Enclosing the natural occupation numbers of [CH₂CHCHCHCHNH₂]⁺

C₅H₈N⁺ is the planar all-trans zigzag CH₂–CH–CH–CH–CH–NH₂, numbered 1 to 6 in that order. Its chain bonds lie in the yz plane at ±30° to +y, with the even atoms towards +z, and all its angles are 120°. It has C1–C2 = 1.36, C2–C3 = 1.44, C3–C4 = 1.38, C4–C5 = 1.41, C5–N6 = 1.32, C–H = 1.09 and N–H = 1.01 Å. Ĥ is the Coulomb Hamiltonian of 6 π electrons (38 more are frozen) in 6 orbitals: π₁² π₂² π₃² of Hartree–Fock (RHF) in cc-pVDZ, and the 3 virtual π combinations closest to the STO-3G space. Its rounded integrals define a finite-basis problem, not the continuum one. Energies are in mEh, with totals counted from E(RHF) = −248.218 Eh. The Fock levels are π₁ −723 (56% on N6), π₂ −611, π₃ −496 (31% on C4), π₄ −67 (34% on C3), π₅ 103 and π₆ 218 (30% on C3). Percentages are uncertified weights of orbitals on atoms and, below, of vectors in excitations i → a of the RHF determinant (only the largest are listed).

ψ is the lowest of 175 ¹A′ states (in Cs), and n₁ ≥ … ≥ n₆ are the eigenvalues of its spin-summed one-electron density matrix. Given sharp floors L under its energy and β under the next level, bound them from the energies E and occupations of trial states φ: configuration interaction truncated by excitation rank. Bounds are rounded outwards. Widths are taken from the printed bounds; other table entries, intermediate steps and diagnostics use unrounded values.

As an exception, sums of occupations come from their rounded bounds. The margin (±) from Weyl's inequality is rounded up.

The second ¹A′ level (82% π₃ → π₄), rounded down, is β = 179. A verified Cholesky factorization of Ĥ − β plus a rank-one term proves that only ψ lies below it (this step needs the whole matrix, and is not timed below). A converged Temple bound gives L ≈ −54.905. By Eckart, the angle between φ and ψ has sin²θ ≤ (E − L)/(β − L). Half of any orbital's occupation is a probability, sin²α, and no measurement separates two states by more than their angle, so α moves by at most θ. By min–max this holds for each n_k.

CISD lies 2.8201 above L, so θ ≤ arcsin √(2.8201/233.905) ≈ 0.1101. Its n₄ = 0.0703 has α = 0.1886, so ψ's lies between 2 sin²(0.1886 − θ) and 2 sin²(0.1886 + θ), in [0.012, 0.174]. Its n₃ = 1.9355 has α = 1.3902, so ψ's lies between 2 sin²(1.3902 − θ) and 2 sin²(1.3902 + θ), in [1.835, 1.991]. Weyl's inequality with the trace distance gives only n₄ = 0.0703 ± 0.220, which does not even prove it positive. The last column divides by the uncertified true n₄ = 0.0802.
φ | dimension | ms to find φ | E − L | θ ≤ | true θ (uncertified) | n₃ of φ | of ψ | n₄ of φ | of ψ | width/n₄
RHF | 1 | <0.1 | 54.9 | 0.506 | 0.29 | 2 | [1.530, 2] | 0 | [0, 0.470] | 5.9
CISD | 55 | 0.5 | 2.82 | 0.111 | 0.051 | 1.9355 | [1.835, 1.991] | 0.0703 | [0.012, 0.174] | 2.0
CISDT | 120 | 1 | 2.11 | 0.0951 | 0.039 | 1.9340 | [1.849, 1.985] | 0.0722 | [0.018, 0.160] | 1.8
CISDTQ | 165 | 2 | 0.0357 | 0.0124 | 0.0040 | 1.9269 | [1.917, 1.936] | 0.0800 | [0.070, 0.091] | 0.26
CISDTQ5 | 174 | 2 | 0.0181 | 0.00880 | 0.0026 | 1.9269 | [1.920, 1.934] | 0.0801 | [0.073, 0.088] | 0.19

With CISDTQ5's θ ≤ 0.00880:
occupation | φ's natural orbital | in φ | α | in ψ
n₁ | 97% π₁ | 1.9731 | 1.4545 | [1.9688, 1.9770]
n₂ | 91% π₂ | 1.9532 | 1.4172 | [1.947, 1.959]
n₃ | 93% π₃ | 1.9269 | 1.3784 | [1.920, 1.934]
n₄ | 63% π₄ | 0.0801 | 0.2015 | [0.073, 0.088]
n₅ | 42% π₆ | 0.0401 | 0.1420 | [0.0352, 0.0452]
n₆ | 55% π₆ | 0.0267 | 0.1158 | [0.0228, 0.0309]

The weak occupations, from n₄ on, add up to [0.131, 0.165], while 6 less the others gives [0.130, 0.165]. Between 0.02 and 1.98, a common rule for choosing active orbitals, lie n₁ to n₆, and provably no others. Lowering L by 0.1 would widen n₄ to [0.063, 0.099], by 1 to [0.036, 0.140] and by 10 to [0, 0.312].

Varying C1–C2, with new orbitals, CISDTQ5 gives:
C1–C2 | E − L | β − L | θ ≤ | n₃ of φ | of ψ | n₄ of φ | of ψ
1.20 Å | 0.0144 | 248 | 0.00761 | 1.9436 (π₃) | [1.938, 1.949] | 0.0646 (π₄) | [0.059, 0.071]
1.36 Å | 0.0181 | 234 | 0.00880 | 1.9269 (π₃) | [1.920, 1.934] | 0.0801 (π₄) | [0.073, 0.088]
1.50 Å | 0.0212 | 220 | 0.00983 | 1.9041 (π₃) | [1.895, 1.913] | 0.1003 (π₄) | [0.091, 0.110]
1.60 Å | 0.0230 | 207 | 0.0106 | 1.8877 (π₃) | [1.877, 1.898] | 0.1149 (π₄) | [0.105, 0.125]

So n₄ rises at each step up to 1.50 Å.